Density-matrix conditions for a seven-site cluster with eight bonds in the attractive Hubbard model

The seven sites have one orbital each, and the eight bonds are 1–2–…–7, 1–7 and 3–6. The Hamiltonian is H = −t Σ hᵢⱼ + U Σ nᵢ↑nᵢ↓, where hᵢⱼ = Σσ (c†ᵢσ cⱼσ + h.c.) hops along a bond. Here t = 1 and U = −6, so energies are in units of t.

We bound E₀, the lowest energy of this finite lattice model with seven electrons and any spin, by minimizing ⟨H⟩ under conditions that every two-electron density matrix obeys. The dual solutions are verified in interval arithmetic.

Bounds are rounded outwards (lower ones down, upper ones up, after a tiny safety margin that can shift even round values). Gaps, gains and their percentages come from the printed numbers.

The one-electron levels are −2.377, −1.274, −0.802, 0, 0.555, 1.651 and 2.247, so seven free electrons leave an open shell, with one in the orbital at 0. The best determinant found gives E₀ ≤ −21.464 and a Lanczos vector of spin 1/2 over 1225 determinants gives E₀ ≤ −22.538, a correlation energy of 1.074.

Averaged over spin rotations and the symmetry (2↔7, 3↔6, 4↔5), the one- and two-electron density matrices have 353 distinct entries, which fix ⟨H⟩ and are tied by ⟨Σnᵢ⟩ = 7 and ⟨c†c(Σnᵢ − 7)⟩ = 0. Condition D asks for ⟨A†A⟩ ≥ 0 for every combination A of products cc, which gives blocks of 28 singlet and 21 triplet pairs. Alone, it lets all 21 electron pairs take the ground state of two electrons with the one-body terms divided by 6. That energy is at least −6.0459 for a singlet and −0.6086 for a triplet, so E₀ ≥ 21×(−6.0459) = −126.9639. This puts 2.61 electrons in one orbital.

Q does the same for c†c†, and G for c†c less a constant, with 49 charge and 49 spin operators. T1 and T2 ask for ⟨A†A + AA†⟩ ≥ 0 with A made of ccc or of c†cc, in which three-electron terms cancel; T2 has 343 spin-½ and 147 spin-3/2 operators. Symmetry splits the blocks further.

conditions | largest block | seconds | E₀ ≥ | gap/correlation energy
DQ | 16 | 0.09 | −126.001 | 9633%
DG | 25 | 0.2 | −24.620 | 194%
DQG | 25 | 0.3 | −24.578 | 190%
DQG + T1 | 56 | 0.6 | −24.350 | 169%
DQG + T2 terms within a bond | 28 | 0.3 | −24.577 | 190%
DQG + T2 terms on any two sites | 67 | 0.5 | −24.325 | 166%
DQG + T1 + T2 | 172 | 4.7 | −24.214 | 156%
DQG at Sᶻ = ½, without the spin average | 49 | 2.0 | −23.285 | 70%

The optima found violate the missing conditions by these lowest eigenvalues, for A with a unit vector of coefficients over distinct products of spin orbitals.

optimum | Q (singlet, triplet) | G (charge, spin) | T1 (spin ½, 3/2) | T2 (spin ½, 3/2)
D | −1.4, −1.4 | −5.8, −6.5 | −1.7, −1.7 | −6.5, −6.5
DQ | imposed | ≈ 0, −2.5 | −0.50, −0.50 | −2.5, −2.5
DG | −0.13, −0.020 | imposed | −0.15, −0.089 | −0.18, −0.10
DQG | imposed | imposed | −0.094, −0.092 | −0.10, −0.067
DQG + T1 | imposed | imposed | imposed | −0.032, −0.022

A most violated T2 operator at the DQG optimum has 0.1%, 42.4% and 57.5% of its weight on one, two and three sites. Of the 0.364 that T1 and T2 gain together, T1 alone brings 63% and T2 within bonds 0.3%. Taking one block out of DQG lowers its unrounded bound by 101.422 for G's spin block, 0.100 for G's charge block, 0.048 for D's singlets, 0.036 for Q's singlets and 0.001 for Q's triplets, and by under 0.001 for D's triplets. Some of the uncertified optimal moments compare with the symmetry-averaged trial state's as follows.

moment | DQ | DQG | all five | trial state
⟨n₁⟩ | 1.000 | 1.020 | 1.020 | 0.992
⟨n₂⟩ | 1.000 | 1.029 | 1.025 | 1.099
⟨n₃⟩ | 1.000 | 1.023 | 1.013 | 1.002
⟨n₄⟩ | 1.000 | 0.938 | 0.951 | 0.903
⟨n₁↑n₁↓⟩ | 3.000 | 0.454 | 0.452 | 0.372
⟨n₂↑n₂↓⟩ | 3.000 | 0.458 | 0.455 | 0.438
⟨n₃↑n₃↓⟩ | 3.000 | 0.448 | 0.438 | 0.363
⟨n₄↑n₄↓⟩ | 3.000 | 0.420 | 0.426 | 0.351
⟨h₁₂⟩ | 0.000 | 0.815 | 0.780 | 0.881
⟨h₂₃⟩ | 0.000 | 0.811 | 0.759 | 0.965
⟨h₃₄⟩ | 0.000 | 0.675 | 0.646 | 0.623
⟨h₃₆⟩ | 0.000 | 0.579 | 0.578 | 0.603
⟨h₄₅⟩ | 0.000 | 0.763 | 0.722 | 0.940
⟨S₁·S₂⟩ | 0.000 | −0.035 | −0.039 | −0.036
⟨S₂·S₃⟩ | 0.000 | −0.033 | −0.037 | −0.040
⟨S₃·S₄⟩ | 0.000 | −0.026 | −0.029 | −0.021
⟨S₃·S₆⟩ | 0.000 | −0.020 | −0.025 | −0.018
natural occupation 3 | 1.000 | 1.494 | 1.426 | 1.649
natural occupation 4 | 1.000 | 0.954 | 0.975 | 0.963
natural occupation 5 | 1.000 | 0.602 | 0.676 | 0.428

As the electron number N varies, the first three rungs give these lower bounds.

N | best determinant | trial spin | E₀ ≤ | DQ | DG | DQG | last gap/correlation energy
3 | −8.897 | 1/2 | −9.453 | −19.223 | −11.099 | −11.099 | 296%
4 | −13.672 | 0 | −14.527 | −37.062 | −14.658 | −14.658 | 15%
5 | −15.361 | 1/2 | −16.193 | −60.963 | −18.115 | −18.106 | 230%
6 | −20.241 | 0 | −21.093 | −90.818 | −21.439 | −21.425 | 39%
7 | −21.464 | 1/2 | −22.538 | −126.001 | −24.620 | −24.578 | 190%
8 | −26.257 | 0 | −27.147 | −96.818 | −27.596 | −27.482 | 38%
9 | −27.363 | 1/2 | −28.321 | −72.965 | −30.426 | −30.208 | 197%